Two-electron density-matrix bounds for TeO⁻ at 3.9 Å, (13e, 8o)

The bond is stretched from 1.95 to 3.9 Å. H is the Coulomb Hamiltonian of 13 electrons in the 8 natural orbitals of a ²B₁ CASSCF/def2-SVP (core potential on Te) solution, with 10 inner orbitals (5 a₁, 1 a₂, 2 b₁, 2 b₂) kept full. This finite model is defined by its integrals in double precision, and its lower bounds say nothing about the continuum.

Orbitals (C2v labels; main atomic weights):
1 (a₁): mainly s (σ); O 2s 79%, Te 5s 20%
2 (b₁): Te 5pπ
3 (a₁): mainly s (σ); Te 5s 77%, O 2s 21%
4 (b₂): π; O 2p 56%, Te 5p 44%
5 (b₂): π*; Te 5p 54%, O 2p 45%
6 (a₁): σ; O 2p 54%, Te 5p 46%
7 (b₁): O 2pπ
8 (a₁): σ*; Te 5p 53%, O 2p 46%

The determinant Φ with occupations |22222210⟩ and unpaired spins up lies at −341.5397 hartree. E is H's lowest doublet eigenvalue, in millihartree (mEh) from there, and −E will be called the correlation energy. How closely does each positivity condition bound E, and what does it forbid?

Energy bounds are rounded outwards (lower ones down, upper ones up). The gaps and percentages that follow come from the printed numbers, and are rounded down where marked ≥.

⟨H⟩ is linear in the one- and two-electron density matrices (the moments), so its minimum under conditions that every state obeys is a lower bound, here certified in interval arithmetic. The minimizing moments are called the optimum. With annihilators a, occupations n = a†a and their total N, ⟨B†B⟩ ≥ 0 for any linear combination B of monomials aa (D), a†a† (Q) or a†a (G). For aaa (T1) or a†aa (T2), the three-electron terms cancel in ⟨B†B + BB†⟩ ≥ 0. With S_z = S = 1/2, the sum rules are ⟨X(N↑ − 7)⟩ = ⟨X(N↓ − 6)⟩ = ⟨XS₊⟩ = 0 for X = 1 or a†a. They fix 21 ↑↑, 42 ↑↓ and 15 ↓↓ electron pairs, and 0, 2 and 1 hole pairs. The 876 distinct moments fill blocks of these sizes.
operators | A₁ | A₂ | B₁ | B₂
D, Q, ΔS_z = 0 | 24 | 8 | 16 | 16
D, Q, ΔS_z = ±1 | 8 | 4 | 8 | 8
G, ΔS_z = 0 | 48 | 16 | 32 | 32
G, ΔS_z = ±1 | 24 | 8 | 16 | 16
T1, ΔS_z = ±1/2 | 64 | 48 | 56 | 56
T1, ΔS_z = ±3/2 | 12 | 16 | 14 | 14
T2, ΔS_z = ±1/2 | 224 | 144 | 184 | 184
T2, ΔS_z = ±3/2 | 64 | 48 | 56 | 56

H couples Φ by V = 221 mEh to a function with occupations |22222012⟩ that lies Δ = 98 above it, so those two alone reach about Δ/2 − √(V² + Δ²/4) = −177. Full CI (42 ²B₁ functions) gives a state Ψ with the leading weights |22222210⟩ 0.465, |22222012⟩ 0.302, |22222111⟩ 0.231, |22220212⟩ 0.00063, |22211212⟩ 0.00027, |22202212⟩ 0.00027 and occupations 2.000, 2.000, 2.000, 1.999, 1.998, 1.164, 1.000, 0.839. With such a weight, Φ may lie well above the Hartree–Fock determinant, which would make relative gaps look smaller. Another doublet lies only about 1.8 mEh higher, so an optimum may resemble a mixture of states more than Ψ. Ψ proves E ≤ −197.43 and is numerically exact, so a lower bound's gap to that is its own slack. Among cheaper upper bounds, CISD (29 functions) gives −197.43, with excitations counted by orbital occupations.

In the ladder, Pauli caps each spin orbital at one electron. An eigenvalue is the least value of a condition's mean square over B with coefficients of norm 1, and the last column has those below −10⁻⁵ of the next two conditions, at each optimum.
conditions | E ≥ | gap | gap over −E | seconds | eigenvalues
D | −19241 | 19043.57 | 9646% | 0.3 | Q −5.5, G −36
D+Pauli | −14252 | 14054.57 | 7119% | 0.4 | Q −1.0, G −11
DQ | −446 | 248.57 | 126% | 0.5 | G −0.48, T1 −0.30
DG | −358.3 | 160.87 | 81% | 0.6 | Q −0.38, T1 −0.063
DQG | −209.97 | 12.54 | 6.4% | 0.6 | T1 −0.039, T2 −0.039
DQG+T1 | −209.19 | 11.76 | 6.0% | 1.1 | T2 −0.033
DQG+T2 | −209.50 | 12.07 | 6.1% | 8.1 | T1 −0.040
DQG+T1+T2 | −208.62 | 11.19 | 5.7% | 7.8 | –

D alone lets orbital 1 [mainly s (σ)] hold 6.40 electrons, and Pauli closes 26% of the D gap.

The D+Pauli optimum violates Q, for example on orbital 2 [Te 5pπ]. For B = a†₂↑a†₂↓, B†B = (1−n₂↑)(1−n₂↓) = 1 − n₂↑ − n₂↓ + n₂↑n₂↓ has the rounded mean 0.000 in Ψ, but −0.997 in that optimum. In all, Q closes 98% of the D+Pauli gap. Imposing this inequality alone gives E ≥ −14211, or 0.3% of the gain from Q.

The DQ optimum violates G, for example on orbitals 6 [σ], 7 [O 2pπ] and 8 [σ*]. Take B₁ = a†₆↑a₇↓ and B₂ = a†₈↑a₇↓.
rounded mean of | Ψ | DQ
B₁†B₁ = (1−n₆↑)n₇↓ = n₇↓ − n₆↑n₇↓ | 0.000 | −0.029
B₂†B₂ = n₇↓(1−n₈↑) = n₇↓ − n₇↓n₈↑ | 0.000 | −0.060
B₁†B₂ = −n₇↓a†₈↑a₆↑ | 0.000 | 0.254
The last column's −0.060 for B₂ is already impossible, and the cross term makes it worse. For B = B₁ − B₂, ⟨B†B⟩ = −0.029 − 0.060 − 2×0.254 = −0.597, against 0.000 in Ψ. In all, G closes 95% of the DQ gap. Imposing this 2×2 block alone gains next to nothing. All of G on these 3 orbitals gives E ≥ −443, or 1.3% of the gain from G.

The DG optimum violates Q, for example on orbital 7 [O 2pπ]. For B = a†₇↑a†₇↓, B†B = (1−n₇↑)(1−n₇↓) = 1 − n₇↑ − n₇↓ + n₇↑n₇↓ has the rounded mean 0.000 in Ψ, but −0.112 in that optimum. In all, Q closes 92% of the DG gap. Imposing this inequality alone gives E ≥ −348.3, or 6.7% of the gain from Q.

The DQG optimum violates T1, for example on orbitals 6 [σ], 7 [O 2pπ] and 8 [σ*]. Take B₁ = a₈↓a₇↓a₇↑ and B₂ = a₇↓a₇↑a₆↓ (braces are anticommutators).
rounded mean of | Ψ | DQG
{B₁†, B₁} = n₇↑n₇↓n₈↓ + (1−n₇↑)(1−n₇↓)(1−n₈↓) = 1 − n₇↑ − n₇↓ − n₈↓ + n₇↑n₇↓ + n₇↑n₈↓ + n₇↓n₈↓ | 0.000 | 0.040
{B₂†, B₂} = n₆↓n₇↑n₇↓ + (1−n₆↓)(1−n₇↑)(1−n₇↓) | 0.000 | 0.038
{B₁†, B₂} = [n₇↑n₇↓ − (1−n₇↑)(1−n₇↓)]a†₈↓a₆↓ = −(1 − n₇↑ − n₇↓)a†₈↓a₆↓ | 0.000 | −0.073
In the last column the cross term's size exceeds the Cauchy–Schwarz limit √(0.040×0.038) = 0.039. For B = B₁ + B₂, ⟨B†B + BB†⟩ = 0.040 + 0.038 − 2×0.073 = −0.068, against 0.000 in Ψ. In all, T1 closes 6.2% of the DQG gap. Imposing this 2×2 block alone gives E ≥ −209.55, or 54% of the gain from T1. All of T1 on these 3 orbitals gives E ≥ −209.21, or 97% of that gain.

The DQG optimum violates T2, for example on orbitals 6 [σ], 7 [O 2pπ] and 8 [σ*]. Take B₁ = a†₆↓a₇↓a₇↑ and B₂ = a†₈↓a₇↓a₇↑.
rounded mean of | Ψ | DQG
{B₁†, B₁} = (1−n₆↓)n₇↑n₇↓ + n₆↓(1−n₇↑)(1−n₇↓) = n₆↓ − n₆↓n₇↑ − n₆↓n₇↓ + n₇↑n₇↓ | 0.000 | 0.061
{B₂†, B₂} = n₇↑n₇↓(1−n₈↓) + (1−n₇↑)(1−n₇↓)n₈↓ | 0.000 | 0.059
{B₁†, B₂} = −[n₇↑n₇↓ − (1−n₇↑)(1−n₇↓)]a†₈↓a₆↓ = (1 − n₇↑ − n₇↓)a†₈↓a₆↓ | 0.000 | 0.073
In the last column the cross term's size exceeds the Cauchy–Schwarz limit √(0.061×0.059) = 0.060. For B = B₁ − B₂, ⟨B†B + BB†⟩ = 0.061 + 0.059 − 2×0.073 = −0.026, against 0.000 in Ψ. In all, T2 closes 3.7% of the DQG gap. Imposing this 2×2 block alone gives E ≥ −209.93, or 8.5% of the gain from T2. All of T2 on these 3 orbitals gives E ≥ −209.90, or 15% of that gain.

The DQG+T1 optimum violates T2, for example on orbitals 4 [π], 5 [π*], 6 [σ], 7 [O 2pπ] and 8 [σ*]. Take B₁ = a†₇↑a₆↓a₄↓, B₂ = a†₇↑a₈↓a₅↓ and B₃ = a†₇↑a₆↓a₅↓.
rounded mean of | Ψ | DQG+T1
{B₁†, B₁} = n₄↓n₆↓(1−n₇↑) + (1−n₄↓)(1−n₆↓)n₇↑ = n₇↑ + n₄↓n₆↓ − n₄↓n₇↑ − n₆↓n₇↑ | 0.000 | 0.127
{B₂†, B₂} = n₅↓(1−n₇↑)n₈↓ + (1−n₅↓)n₇↑(1−n₈↓) | 0.000 | 0.115
{B₃†, B₃} = n₅↓n₆↓(1−n₇↑) + (1−n₅↓)(1−n₆↓)n₇↑ | 0.000 | 0.038
{B₁†, B₂} = [(1−n₇↑) + n₇↑]a†₄↓a†₆↓a₈↓a₅↓ = a†₄↓a†₆↓a₈↓a₅↓ | 0.000 | −0.101
{B₁†, B₃} = [n₆↓(1−n₇↑) − (1−n₆↓)n₇↑]a†₄↓a₅↓ = (n₆↓ − n₇↑)a†₄↓a₅↓ | 0.000 | 0.032
{B₂†, B₃} = [n₅↓(1−n₇↑) − (1−n₅↓)n₇↑]a†₈↓a₆↓ = (n₅↓ − n₇↑)a†₈↓a₆↓ | 0.000 | 0.033
For B = B₁ + B₂ − B₃, the last column gives ⟨B†B + BB†⟩ = 0.127 + 0.115 + 0.038 − 2×0.101 − 2×0.032 − 2×0.033 = −0.052, against 0.000 in Ψ. In all, T2 closes 4.8% of the DQG+T1 gap. Imposing this 3×3 block alone gives E ≥ −209.16, or 5.3% of the gain from T2. All of T2 on these 5 orbitals gives E ≥ −209.01, or 32% of that gain.

The optima's moments, here and above, are uncertified. In this selection, n with no arrow counts both spins, and S is an orbital's spin.
rounded mean of | Ψ | DQG+T1+T2 | DQG+T1 | DQG | DQ
n₁ | 2.000 | 2.000 | 2.000 | 2.000 | 2.000
n₂ | 2.000 | 1.808 | 1.957 | 1.991 | 1.810
n₃ | 2.000 | 2.000 | 2.000 | 2.000 | 2.000
n₄ | 1.999 | 1.765 | 1.714 | 1.751 | 1.861
n₅ | 1.998 | 1.722 | 1.643 | 1.685 | 1.826
n₆ | 1.164 | 1.356 | 1.362 | 1.341 | 1.274
n₇ | 1.000 | 1.178 | 1.177 | 1.099 | 1.063
n₈ | 0.839 | 1.171 | 1.147 | 1.134 | 1.165
a†₈↑a†₈↓a₆↓a₆↑ | −0.375 | −0.204 | −0.227 | −0.232 | −0.061
a†₈↑a†₈↓a₅↓a₅↑ | −0.017 | −0.035 | −0.041 | −0.015 | −0.002
a†₆↑a†₆↓a₅↓a₅↑ | 0.014 | 0.029 | 0.034 | 0.013 | 0.002
S₆·S₇ | −0.116 | −0.011 | 0.006 | 0.002 | −0.200
S₇·S₈ | −0.116 | −0.017 | 0.007 | 0.011 | −0.229

So −208.62 ≤ E ≤ −197.43. CISD provably holds at least 197.43/209.97 ≥ 94.0% of the correlation energy by DQG, and 197.43/208.62 ≥ 94.6% by DQG+T1+T2.